Band bottom of a rhombohedral array of quantum dots with space group R3̄m

A particle in the infinite continuum has H = −∇²/(4π²) + V. The cell is spanned by two unit vectors 120° apart and a perpendicular one of length 2, with extra translations (2/3, 1/3, 1/3) and (1/3, 2/3, 2/3). With centres in fractional coordinates, V = −0.8 in a ball of radius 0.38 centred at (0, 0, 1/2); and V = 0 elsewhere. Bound its least energy E₀.

Bounds are rounded outwards (lower ones down, upper ones up), and each term in a sum's upper bound is rounded up. Percentage widths come from the printed numbers.

The balls fill f = 3×(4π/3)×0.38³/(2×√3/2) ≈ 0.398107 of the cell. So ⟨V⟩ ≈ −0.318486, its variance is σ² ≈ 0.15336, and −0.8 ≤ E₀ ≤ −0.3184. Wave vectors are listed in the reciprocal basis, so exp(2πi G·r) is periodic for integers G = (h, j, l) with j + l − h divisible by 3, and |G|² = (4/3)[h² + hj + j² + 0.1875l²]. The ground state is periodic, and every wave but the constant has kinetic energy t = |G|² ≥ 19/12. Temple's bound is ⟨V⟩ − σ²/(19/12 − 0.8 − ⟨V⟩) ≥ −0.458. Capping all those t at 19/12 lowers H to 19/12 + V minus 19/12 times the projector on the constant. So E is a lower bound if 19/12 + V − E is positive, with harmonic mean at least 19/12. At E = −0.4194 that mean is 1/(0.398107/(19/12 − 0.3806) + 0.601893/(19/12 + 0.4194)) ≈ 1.58344.

The Fourier coefficients are V(G) = V f F S, where F = 3(sin x − x cos x)/x³ at x = 2π|G| × radius, and S is the mean of exp(−2πi G·r) over the centres. Let w sum |V(G)|² over a set of equivalent G, so that by Parseval the w total σ². Off the constant, H ≥ t − 0.8, so by the Schur complement any E below 47/60 with Σ w/(t − 0.8 − E) ≤ ⟨V⟩ − E is a lower bound. Try E = −0.401, with F and w calculated from unrounded values:

G | count | t | x | F | S | w | w/(t − 0.399) ≤
(1, 0, 1) | 6 | 19/12 | 3.00 | 0.344 | −1 | 0.07218 | 0.06095
(0, 0, 3) | 2 | 2.25 | 3.58 | 0.184 | −1 | 0.00686 | 0.00371
(0, 1, 2) | 6 | 7/3 | 3.65 | 0.167 | 1 | 0.01705 | 0.00882
(1, 1, 0) | 6 | 4 | 4.78 | −0.036 | 1 | 0.000778 | 0.00022
(1, 0, 4) | 6 | 16/3 | 5.51 | −0.083 | 1 | 0.00423 | 0.00086
(0, 2, 1) | 6 | 67/12 | 5.64 | −0.086 | −1 | 0.00445 | 0.00086
(1, 1, 3) | 12 | 6.25 | 5.97 | −0.084 | −1 | 0.008678 | 0.00149
(2, 0, 2) | 6 | 19/3 | 6.01 | −0.084 | 1 | 0.00427 | 0.00072

The remaining 0.03486, or 23% of σ², has t ≥ 91/12 and adds at most 0.00486. The total, 0.08249, is under ⟨V⟩ − E ≥ 0.08251, so E₀ ≥ −0.401, which beats −0.4194.

In real space, cut out a ball of radius 0.44 around each dot, with a free (Neumann) wall, which can only lower the energy. These don't overlap, and H ≥ 0 between them. At E = −0.5402 the radial solution sin(qr)/r has q ≈ 3.2026, no node, and u′/u ≈ −1.4487 at r = 0.38. The outer solution, with decay rate 4.61803 and no slope at the wall, has the lower value −1.4495 there. Joined, they make a positive u with Hu ≥ Eu, so E₀ ≥ −0.5402, which is no better than −0.401.

Now keep all waves below t = Λ, and write [g] for a function's matrix in them. Schur's bound subtracts ([V²] − [V]²)/(Λ − 0.8 − E) from [V]. Capping the kinetic energy at Λ replaces [V] by [1/(Λ + V − E)]⁻¹ − Λ + E, since a positive g is at least [1/g]⁻¹. Either way, E is a lower bound if t plus that matrix has no eigenvalue below E.

waves | Λ | Ritz (upper) | Schur | capped | width/(⟨V⟩ − E₀) | time
1 | 19/12 | −0.31 | −0.45 | −0.42 | 169% | 3 ms
15 | 4 | −0.379 | −0.394 | −0.393 | 22% | 3 ms
51 | 91/12 | −0.3822 | −0.3871 | −0.3868 | 7.1% | 7 ms
155 | 16 | −0.3831 | −0.3848 | −0.3847 | 2.5% | 27 ms
391 | 30.25 | −0.38350 | −0.38409 | −0.38408 | 0.89% | 0.2 s
999 | 667/12 | −0.38359 | −0.38385 | −0.38385 | 0.40% | 2.3 s

So −0.38385 ≤ E₀ ≤ −0.38359. The table's percentages take ⟨V⟩ − E₀ as 0.065104. From 155 waves on, the width falls about as Λ^−1.5. The Ritz state has kinetic energy 0.067, and 56% of its weight in the balls, which fill 40%.

Second-order perturbation theory has Σw/t ≈ 0.04559 + 0.00305 + 0.00731 + 0.00019 + 0.00079 + 0.00080 + 0.00139 + 0.00067, plus at most 0.00460. Its energy, in [−0.3829, −0.3782], is provably too high.

At other strengths:

V scaled by | ⟨V⟩ | capped, one wave | E₀ from 391 waves
−1 | 0.3185 | 0.2346 | [0.26323, 0.26379]
0.25 | −0.0796 | −0.0859 | [−0.08356, −0.08351]
1 | −0.3185 | −0.4194 | [−0.38408, −0.38350]
4 | −1.2739 | −2.4425 | [−2.1973, −2.1919]